Proving the ground-state spin of a seven-site cluster with 20 bonds as a site energy varies

The seven sites have one orbital each, and the 20 bonds are 1–2–…–7, 1–3, 1–4, 1–6, 1–7, 2–4, 2–5, 2–6, 2–7, 3–5, 3–6, 3–7, 4–6, 4–7 and 5–7. The Hamiltonian is H = −t Σ hᵢⱼ + U Σ nᵢ↑nᵢ↓, where hᵢⱼ = Σσ (c†ᵢσ cⱼσ + h.c.) hops along a bond. Here t = 1 and U = 4, so energies are in units of t.

Let H(λ) be this Hamiltonian with the energy of sites 1 and 5 raised by λ. E(S) is the finite model's lowest energy with seven electrons and total spin S. Which spin is lowest at each point of 3 ≤ λ ≤ 6?

Lower bounds are rounded down, intervals where the spin is proved are rounded inwards, and those that contain a crossing outwards. Percentages come from the printed intervals.

Values on a grid prove nothing in between, but each E is a minimum of functions linear in λ, and so is concave. It therefore lies above the chord through any two lower bounds, between their points, and below the straight line ⟨H(λ)⟩ of any one trial state, whose slope is that state's occupation of the shifted sites. The lower bounds below come from verified Cholesky factorizations (the numbers of multiplets are 784 for S = 1/2 and 392 for S = 3/2; 1.7 s in all), and the lines from the lowest state at each point, rounded upwards.

λ | E(1/2) ≥ | line above E(1/2) | E(3/2) ≥ | line above E(3/2) | other spins ≥
3 | 0.3386 | −3.978 + 1.4389λ | −0.0952 | −4.2345 + 1.3798λ | 0.0775
4.5 | 1.9798 | 0.0914 + 0.4197λ | 1.9036 | −3.8986 + 1.2895λ | 2.0324
4.6 | 2.0212 | 0.145 + 0.4079λ | 2.0323 | −3.875 + 1.2843λ | 2.1585
4.7 | 2.0614 | 0.197 + 0.3968λ | 2.1277 | 0.3419 + 0.38λ | 2.2842
5 | 2.1758 | 0.3443 + 0.3664λ | 2.2368 | 0.4946 + 0.3485λ | 2.6585
6 | 2.5008 | 0.7685 + 0.2888λ | 2.5449 | 0.9038 + 0.2736λ | 3.8799

The lines above E(3/2) from λ = 3 and 4.5 meet at λ ≈ 3.7198, at a height of 0.8981. The nearest rival chord, under the other spins, is at 1.0156 there and clears both ends too, so S = 3/2 on that whole interval. Between λ = 4.5 and 4.6, the chord under E(1/2) minus the line −3.8986 + 1.2895λ above E(3/2) goes from 0.07565 to −0.0119, which gives S = 3/2 from 4.5 up to 4.586. Between λ = 4.6 and 4.5, the chord under E(3/2) minus the line 0.145 + 0.4079λ above E(1/2) goes from 0.01096 to −0.07695, which gives S = 1/2 from 4.6 down to 4.5876. The points were chosen one at a time, each near the middle of a long stretch that was still open. Using every interval's chords and the lines from its two ends, they decide this much:

point added | proved | share of the range left open
3 and 6 | S = 3/2 on (3, 3.65); S = 1/2 on (5.93, 6) | 76%
5 | S = 3/2 on (3, 3.94); S = 1/2 on (4.93, 6) | 33%
4.5 | S = 3/2 on (3, 4.58); S = 1/2 on (4.8, 6) | 7.3%
4.7 | S = 3/2 on (3, 4.585); S = 1/2 on (4.61, 6) | 0.83%
4.6 | S = 3/2 on (3, 4.5866); S = 1/2 on (4.5876, 6) | 0.033%

The quartet and the doublet cross somewhere in 4.5866 ≤ λ ≤ 4.5876. At λ = 4.6 their lines' slopes are 1.2843 and 0.4079, so raising λ favours the doublet.